Ground-state bootstrap of two coupled Kerr oscillators with two-photon driving

Bosonic modes a and b have, with no cut-off on the number of quanta,
  H = a†²a² − a†a + 3(a†² + a²) + b†²b² − b†b + 3(b†² + b²) − (a†b + b†a).
Bound its lowest eigenvalue E₀ on both sides.

Bounds are rounded outwards (lower ones down, upper ones up). Widths and growth factors come from the printed numbers, and keep two significant digits.

Means are taken in a ground state, averaged over (a, b) → (−a, −b), (a, b) → (b, a) and complex conjugation, so they are real. The equations of motion are
  [a, H] = 2a†a² + 6a† − a − b
  [b, H] = 2b†b² − a + 6b† − b
Stationarity, ⟨[O, H]⟩ = 0, gives
  O = a²: 4⟨a†a³⟩ + 12⟨a†a⟩ − 2⟨ab⟩ + 6 = 0
  O = ab: 2⟨a†a²b⟩ + 2⟨b†ab²⟩ − ⟨a²⟩ − 2⟨ab⟩ + 12⟨b†a⟩ − ⟨b²⟩ = 0
  O = b²: 4⟨b†b³⟩ − 2⟨ab⟩ + 12⟨b†b⟩ + 6 = 0
No operator lowers the ground energy, so ⟨O†[H, O]⟩ ≥ 0:
  O = a: −2⟨a†²a²⟩ − 6⟨a²⟩ + ⟨a†a⟩ + ⟨b†a⟩ ≥ 0
  O = a†: 2⟨a†²a²⟩ + 6⟨a²⟩ + 3⟨a†a⟩ − ⟨b†a⟩ − 1 ≥ 0
  O = a†a: −12⟨a²⟩ + ⟨b†a⟩ ≥ 0
  O = a†b: 2⟨a†²b†a²b⟩ − 2⟨a†b†²ab²⟩ + ⟨a†b†a²⟩ + 6⟨b†a²b⟩ − 6⟨a†ab²⟩ + 4⟨a†b†ab⟩ − ⟨b†²ab⟩ − 2⟨b†²b²⟩ + ⟨b†a⟩ − 6⟨b²⟩ ≥ 0

By themselves, squares O†O with O above degree 2 add nothing, since their leading terms can't cancel. They count in the rows that impose both ⟨O†O⟩ ≥ 0 and ⟨O†[H, O]⟩ ≥ 0. The table has the least and greatest ⟨H⟩ that the constraints allow, for all O up to a degree, from exactly checked semidefinite duals. The width between them is relative to 0.152, the best upper bound's gain over the best coherent state, whose energy is about −32.

constraints | free moments | lower | upper | width | seconds
squares only | 15 | −32.221 | none | — | 0.05
both, degree 2 | 21 | −32.219 | −10.546 | 140 | 0.1
both, degree 3 | 44 | −32.175 | −17.999 | 93 | 0.4
both, degree 4 | 78 | −32.15212617 | −17.999 | 93 | 2
both, degree 5 | 125 | −32.152125937 | −17.999 | 93 | 15
both, degree 6 | 187 | −32.152125937 | −17.999 | 93 | 73

A trial state with 30 oscillator states a mode gives E₀ ≤ −32.152125936. With constraints left out at degree 4, each bound's distance from the opposite end of the best interval, [−32.152125937, −32.152125936], grows by the factor in brackets:

restriction | lower | upper
O above degree 2 only annihilates | −32.192 (×1.7×10⁵) | −17.999 (×1.0)
O above degree 2 has at most one creation operator | −32.152138 (×52) | −17.999 (×1.0)
no O above degree 2 mixes modes | −32.15245 (×1400) | −17.999 (×1.0)
⟨O†[H, O]⟩ ≥ 0 only to degree 3, stationarity kept | −32.15212617 (×1.0) | −17.999 (×1.0)
⟨O†O⟩ only to degree 3 | −32.1532 (×4600) | −17.999 (×1.0)

With ⟨H⟩ at most the trial state's energy, the constraints bound other means, beside uncertified values.

mean of | certified at degree 4 | an optimum with squares only
a†a | [4.06998, 4.06999] | 4.08
a†²a² | [15.98953, 15.98955] | 15.95
a†² + a² | [−7.97711, −7.97710] | −7.97
a†b + b†a | [8.12862, 8.12863] | 8.15
a†b† + ab | [−8.11587, −8.11586] | −8.11
a†b†ab | [16.52639, 16.52641] | 16.52

The best coherent state, rounded to a = 2i and b = 2i, gives E₀ ≤ −32.000.